Lowest level of a nonomino with repulsive, hard and free walls

· A · ·
B C · ·
D E F G
H I · ·

In the union of these 9 unit squares, a particle has the energy ∫|∇ψ|² + ∮αψ², so that ∂ψ/∂n + αψ = 0 on the boundary. Here α = 0 (free, or Neumann) along the left of BDH and the bottom of HI; α = ∞ (hard, ψ = 0) along the top of B, the bottom of FG and the right of G; and α = 1 on every other wall. Bound the lowest eigenvalue λ, in the continuum. Also bound s = ∫ψ² over the walls with α = 1, for the normalized ground state.

Bounds are rounded outwards (lower ones down, upper ones up). Gaps and the bounds on s come from the printed numbers.

Along a straight run of squares, the energy per unit probability is at least the lowest level of an interval with the same length and end coefficients.

direction | runs | length | α at the ends | level ≥
along x | A | 1 | 1, 1 | 1.707
along x | BC, HI | 2 | 0, 1 | 0.289
along x | DEFG | 4 | 0, ∞ | 0.154
along y | ACEI | 4 | 0, 1 | 0.099
along y | BDH | 3 | 0, ∞ | 0.274
along y | F, G | 1 | 1, ∞ | 4.115

No square's two runs are cheaper than E's, so slicing gives λ ≥ 0.253.

From above, try a piecewise bilinear ψ with these corner values:

 ·  0  0  ·  ·
 0  0  1  ·  ·
 8  6  3  0  0
14 11  0  0  0
16 12  7  ·  ·

Summed over A to I, ∫|∇ψ|² = (4 + 304 + 118 + 220 + 364 + 36 + 0 + 88 + 516)/6 = 275 and ∫ψ² = (4 + 592 + 280 + 3532 + 1066 + 36 + 0 + 6364 + 2274)/36 = 393. The integral of ψ² is 24 where α = 1. So λ ≤ 299/393 ≤ 0.7609.

Hersch's method gives each shared edge its own number p, and adds p∫ψ² over that edge to the energy on one side and −p∫ψ² on the other, which changes nothing in total. Each square then separates into intervals with these Robin coefficients at their ends (α at walls), and λ is at least the lowest square's level. The table gives each interval's two coefficients and its ground state, with rounded constants and coordinates measured within the square, and adds up the exact levels, each rounded down.

square | x ends: ground state | y ends: ground state | level ≥
A | (1, 1): cos(1.31x − 0.65) | (−1.05, 1): cosh(1.06(1−y) + 1.8) | 1.707 − 1.118 = 0.589
B | (0, 0.02): cos(0.141x) | (−0.81, ∞): sin(0.741(1−y)) | 0.019 + 0.548 = 0.567
C | (−0.02, 1): cos(0.845x + 0.024) | (−0.59, 1.05): sinh(0.372(1−y) + 0.37) | 0.714 − 0.139 = 0.575
D | (0, 0.35): cos(0.559x) | (−0.28, 0.81): sin(0.507(1−y) + 0.56) | 0.312 + 0.256 = 0.568
E | (−0.35, 1.88): sin(0.755(1−x) + 0.38) | (−0.37, 0.59): sin(0.0398(1−y) + 0.067) | 0.569 + 0.001 = 0.570
F | (−1.88, 1.97): sinh(1.88(1−x) + 1.9) | (∞, 1): sin(2.03y) | −3.527 + 4.115 = 0.588
G | (−1.97, ∞): sinh(1.88(1−x)) | (∞, 1): sin(2.03y) | −3.536 + 4.115 = 0.579
H | (0, 0.35): cos(0.559x) | (0, 0.28): cos(0.506y) | 0.312 + 0.255 = 0.567
I | (−0.35, 1): sin(0.496(1−x) + 0.46) | (0, 0.37): cos(0.573y) | 0.245 + 0.328 = 0.573

Hence λ ≥ 0.567, set by B and H. Subdividing tightens this. Each row below uses the optimal p on its grid for the lower bound, and Rayleigh–Ritz with piecewise biquadratic functions for the upper one. Graded parts grow as 1:3:5:… from both ends.

parts per side | numbers p | functions | lower | upper | gap/upper | time
1 | 10 | 43 | 0.570 | 0.670 | 15% | 7 ms
2 equal | 56 | 159 | 0.585 | 0.653 | 10% | 10 ms
4 graded | 256 | 607 | 0.605 | 0.637 | 5.0% | 30 ms
8 graded | 1088 | 2367 | 0.616 | 0.631 | 2.4% | 0.1 s
16 graded | 4480 | 9343 | 0.6226 | 0.6285 | 0.94% | 0.5 s

If α = 1 is changed to β, the old ground state shows that the new level is at most 0.6285 + (β − 1)s.

β | lower | upper | hence
0.5 | 0.558 | 0.570 | s ≤ 0.141
0.9 | 0.6106 | 0.6194 | s ≤ 0.179
1.1 | 0.6301 | 0.6381 | s ≥ 0.0160
1.5 | 0.6608 | 0.6676 | s ≥ 0.0646

The best biquadratic trial state has s = 0.0936, with 75.1% along the right of I, 16.3% along the right of AC, 6.2% along the top of FG, 1.5% along the left of A and 0.9% along the top of A.